Delsarte–Yudin bounds for 69 particles on the sphere S²² with the image-screened repulsion 1/r − 1/√(r² + 2.25)

N = 69 classical particles lie on the unit sphere in ℝ²³, and r is the chord between two. The energy E sums 1/r − 1/√(r² + 2.25) over all 2346 pairs, and E₀ is its minimum.

Bounds are rounded outwards (lower ones down, upper ones up). Gaps come from the printed bounds, and shares of the gap are rounded so that they add up.

Write 1/r − 1/√(r² + 2.25) as f(t), with t = x·y = 1 − r²/2. The zonal polynomials of S²² are P₁ = t, P₂ = (23t² − 1)/22, P₃ = (25t³ − 3t)/22, P₄ = (225t⁴ − 50t² + 1)/176, … By the addition theorem, each structure factor S_k = 1 + (2/69) Σ_pairs P_k(t) is a sum of squares. For h = Σ c_k P_k,
E = 2380.5 c₀ − 34.5 h(1) + Σ_pairs (f − h) + 34.5 Σ_(k≥1) c_k S_k,
so E₀ ≥ 2380.5 c₀ − 34.5 h(1) if h ≤ f and c₁, c₂, … ≥ 0.

Where should h touch f? The uniform moments are ⟨t^j⟩ = 0, 1/23, 0, 3/575, … If S₁ to S_m vanished, a particle's 68 partners would have Σ t^j = 69⟨t^j⟩ − 1 = −1, 2, −1, −16/25, … up to j = m. Rule m, the Gauss or Radau quadrature for these sums, puts w partners at each root t of a polynomial. As f's derivatives are nonnegative, its Hermite interpolant there is an h ≤ f. Each has c_k ≥ 0, and proves E₀ ≥ 34.5 Σ w f. The last column is the rule's own 1 + Σ w P_(m+1)(t), which no real configuration can make negative. All entries are calculated from the unrounded t and w.
m | polynomial | t (w) | f(t) | lower bound | S_(m+1)
1 | 68t + 1 | −0.015 (68) | 0.2186 | 512.7 | −2.1
2 | (t + 1)(67t − 1) | −1 (1.99), 0.015 (66.01) | 0.1000, 0.2257 | 520.79 | −1.1
3 | 45t² + 22t − 1 | −0.531 (6.72), 0.042 (61.28) | 0.1376, 0.2325 | 523.389 | 1.5
At m = 4, the rule has a root outside (−1, 1). Rule 3 has S₅ = 1.1, S₆ = 0.91, S₇ = 1.0, S₈ = 1.0, S₉ = 1.0, and nothing negative up to k = 16, so by duality those degrees add nothing.

For an explicit h of degree 3, round the nodes to −0.5, −0.5, 0, 0 (doubled where h is tangent). Calculated unrounded and shown to 6 decimals, f's divided differences are
order 0: 0.140914, 0.140914, 0.222036, 0.222036
order 1: 0.109319, 0.162242, 0.239419
order 2: 0.105845, 0.154354
order 3: 0.097017
h = 0.140914 + 0.109319(t + 0.5) + 0.105845(t + 0.5)² + 0.097017(t + 0.5)²t
= 0.222036 + 0.239419t + 0.202862t² + 0.097017t³
= 0.230856 + 0.251061 P₁ + 0.194042 P₂ + 0.085375 P₃.
Here f − h = (t + 0.5)²t² f⁽⁴⁾(ξ)/24 ≥ 0, h(1) = 0.761334 and E₀ ≥ 523.28.

The best of 1000 numerical descents has, numerically, 5 kinds of site (32 + 32 + 2 + 2 + 1), with t from −0.821 to 0.348. Its verified energy gives 523.389 ≤ E₀ ≤ 524.219. Random positions average 546.58, so the correlation energy (the amount that the upper bound saves) is 22.36. Relative to the correlation energy, the gap is 52% at degree 1, 15% at 2 and 3.7% at 3.

Of the remaining gap of 0.830, Σ (f − h) supplies 89.8% (all shares are uncertified, and from unrounded values). Here the trial's pairs are assigned to the relaxed optimum's nearest shell in t:
r | partners, relaxed | partners, trial | share of gap
1.384 | 61.3 | 64.14 | 77.3%
1.750 | 6.72 | 3.86 | 12.5%
The S_k supply 10.2%. Forbidding P_k at degree 3 adds the last column to the relative gap. A 0 means zero within the solvers' tolerance.
k | c_k | relaxed S_k | trial S_k | share of gap | loss
1 | 0.253 | 0 | 4.8×10⁻¹⁰ | under 0.1% | 728%
2 | 0.200 | 0 | 0.012 | 10.2% | 48%
3 | 0.0888 | 0 | 0.00013 | under 0.1% | 12%

No slack term can exceed the gap, so a ground state has every r ≥ 0.46 (by interval bounds on the last f − h; the trial's least is 1.142) and S₁ ≤ 0.830/(34.5c₁) ≤ 0.096, or |Σx| ≤ 2.6.